Weighted clusters for the mixed-spin (1/2, 1) Heisenberg model on a 1/6-depleted square lattice, J = (0.8, 0.4, 1)

Spins 1/2 (A and B sites) and 1 (C sites) sit on an infinite square lattice with 1/6 of its sites removed. Its 2D cell has five sites (A1, A2, B1, B2, C), and B1(1,0) is B1 shifted by (1,0) cells. Each cell's eight bonds form three symmetry classes:
class 1, J₁ = 0.8: A1–B1, A1–B1(1,0), A2–B2, A2–B2(−1,0) (making chains)
class 2, J₂ = 0.4: A1–B2, A2–B1 (making dimers)
class 3, J₃ = 1: A1–C(0,−1), A2–C (making three-site paths)
H = Σ J Sᵢ·Sⱼ counts each bond once, with ħ = 1. Bound the ground-state energy per site, e.

Bounds are rounded outwards (lower ones down, upper ones up). Gaps and percentages come from the printed numbers.

Let c₁, c₂, c₃ be the means of ⟨S·S⟩ over each class. Then e = 0.64 c₁ + 0.16 c₂ + 0.4 c₃. Adding angular momenta shows 2c₁ + c₃ ≥ −3/2 on a three-arm star (A1, B1, B1(1,0), C(0,−1)) and c₁ + c₂ + c₃ ≥ −3/2 on a three-arm star (A1, B1, B2, C(0,−1)). Multiplying by 0.24 and 0.16 and summing gives e ≥ −0.6000.

Any state bounds e from above. These repeat a unit along the given cell vectors, perhaps with commuting or disjoint gates on top, so that interval arithmetic can evaluate them on the infinite lattice.
optimized unit | repeated by | e ≤
five unentangled spins | (1,0) (0,1) | −0.4 + 10⁻⁶
five spins with 8 commuting gates exp(−iθSᶻSᶻ), one a bond, in local axes | (1,0) (0,1) | −0.5321
one 10-site cluster | (2,0) (1,1) | −0.5335
two 10-site clusters joined by three 4-site and two 3-site gates | (3,−1) (1,1) | −0.5498

For Anderson's cluster bound, spread one cell's total couplings, 3.2 for c₁, 0.8 for c₂ and 2 for c₃, over the matching terms in a cluster, to make an operator W. Averaged over its symmetry copies, ⟨W⟩ = 5e in the ground state, so e ≥ λ/5 for its lowest eigenvalue λ. The weights can be tuned, and other terms added with weights that cancel over equivalent places, since neither changes that average. These are six of 50 clusters tried with tuned weights, each the best trade-off of bound and simplicity in its size range, except IV, picked as a weaker contrast:
I, A1 with its four neighbours and one further site: A1, B2, C(0,−1), A2(0,−1), B1, B1(1,0)
II, A1 with its four neighbours and three further sites: A1, B2, C(0,−1), A2(0,−1), B1, B1(1,0), B2(0,−1), B2(−1,−1)
III, C with its two neighbours and six further sites: C, A2, A1(0,1), B1, B2(0,1), B2, B1(0,1), B2(−1,0), B1(1,1)
IV, an octagon with four of its ten neighbours: A1, B1, A1(−1,0), C(−1,−1), A2(−1,−1), B2(−1,−1), A2(0,−1), C(0,−1), B2, B1(0,−1), B2(−1,0), B1(−1,−1)
V, C with its two neighbours and ten further sites: C, A2, A1(0,1), B1, B2(0,1), B2, B1(0,1), B2(−1,0), B1(1,1), A1, A1(−1,0), A2(0,1), A2(1,1)
VI, A1 with its four neighbours and nine further sites: A1, B2, C(0,−1), A2(0,−1), B1, B1(1,0), A2, A2(1,0), A1(1,0), A1(−1,0), B2(1,0), B2(−1,0), B2(0,−1), B2(−1,−1)

The table has certified lower bounds on e, with the number of free weights in brackets. The gap is from a row's best bound to the best trial state's energy, relative to that energy's magnitude, 0.5498.
cluster | sites | bonds by class | equal weights | tuned weights | added pair terms | added four-site terms | gap | seconds
I | 6 | 2+1+2 | −0.6160 | −0.5720 (1) | none free | none free | 4.0% | <0.1
II | 8 | 4+1+2 | −0.5704 | −0.5660 (2) | −0.5640 (5) | −0.5640 (29) | 2.6% | 0.1
III | 9 | 4+2+2 | −0.5630 | none free | none free | none free | 2.4% | <0.1
IV | 12 | 4+4+4 | −0.6027 | none free | none free | none free | 9.6% | 0.2
V | 13 | 8+6+2 | −0.6371 | −0.5623 (2) | none free | not run | 2.3% | 0.8
VI | 14 | 10+5+2 | −0.6527 | −0.5656 (7) | −0.5590 (19) | not run | 1.7% | 21
On VI, tuned weights close 85% of the gap from −0.6527 and added pair terms 6.4%. The 9 sites of III beat the 12 of IV by 0.0397.

Number the sites of III from 1 to 9. Equal weights put 0.8 for c₁ on 2–6, 2–8, 3–7, 3–9; 0.4 for c₂ on 2–4, 3–5; 1 for c₃ on 1–2, 1–3. For total Sᶻ = 1, 2, 3, 4, 5, W's lowest levels are −2.8149, −2.8149, −2.8149, −0.7308, 2.0000, and no other sector goes below the least of them. Interval Cholesky factorization proves W ≥ −2.8149, so e ≥ −0.5630.

The best lower bound is the table's entry for VI with added pair terms, whose certificate isn't printed. So −0.5590 ≤ e ≤ −0.5498, which is 0.1498 to 0.1590 below the unentangled state's −0.4. Quantum Monte Carlo on 800 sites at temperature 1/20 gives an uncertified −0.5505 ± 0.0001, 92% of the way from the lower bound to the upper.
uncertified mean | optimum of cluster VI | best trial state | difference × coefficient in e
c₁ | −0.3337 | −0.3120 | 0.0139
c₂ | −0.2348 | −0.2174 | 0.0028
c₃ | −0.7695 | −0.7885 | −0.0076
The last column adds up to 0.0091, which differs from cluster VI's gap of 0.0092 owing to rounding.

Retuning cluster V, without added terms, at other values of J₁ gives these bounds, beside its uncertified means:
J₁ | e ≥ | c₁ | c₂ | c₃
0.2 | −0.4324 | −0.16 | −0.22 | −0.93
0.4 | −0.4656 | −0.25 | −0.25 | −0.87
0.6 | −0.5100 | −0.30 | −0.25 | −0.81
1 | −0.6203 | −0.38 | −0.24 | −0.70
1.2 | −0.6825 | −0.40 | −0.23 | −0.66
1.6 | −0.8155 | −0.43 | −0.20 | −0.58
Used as a trial state at another J₁, the original ground state has energy e + (0.8 c₁)(J₁ − 0.8), which can't be below that row's bound. Since e ≤ −0.5498, J₁ = 1.2 gives c₁ ≥ (−0.6825 + 0.5498)/0.32 ≥ −0.415 and J₁ = 0.4 gives c₁ ≤ (−0.4656 + 0.5498)/(−0.32) ≤ −0.263.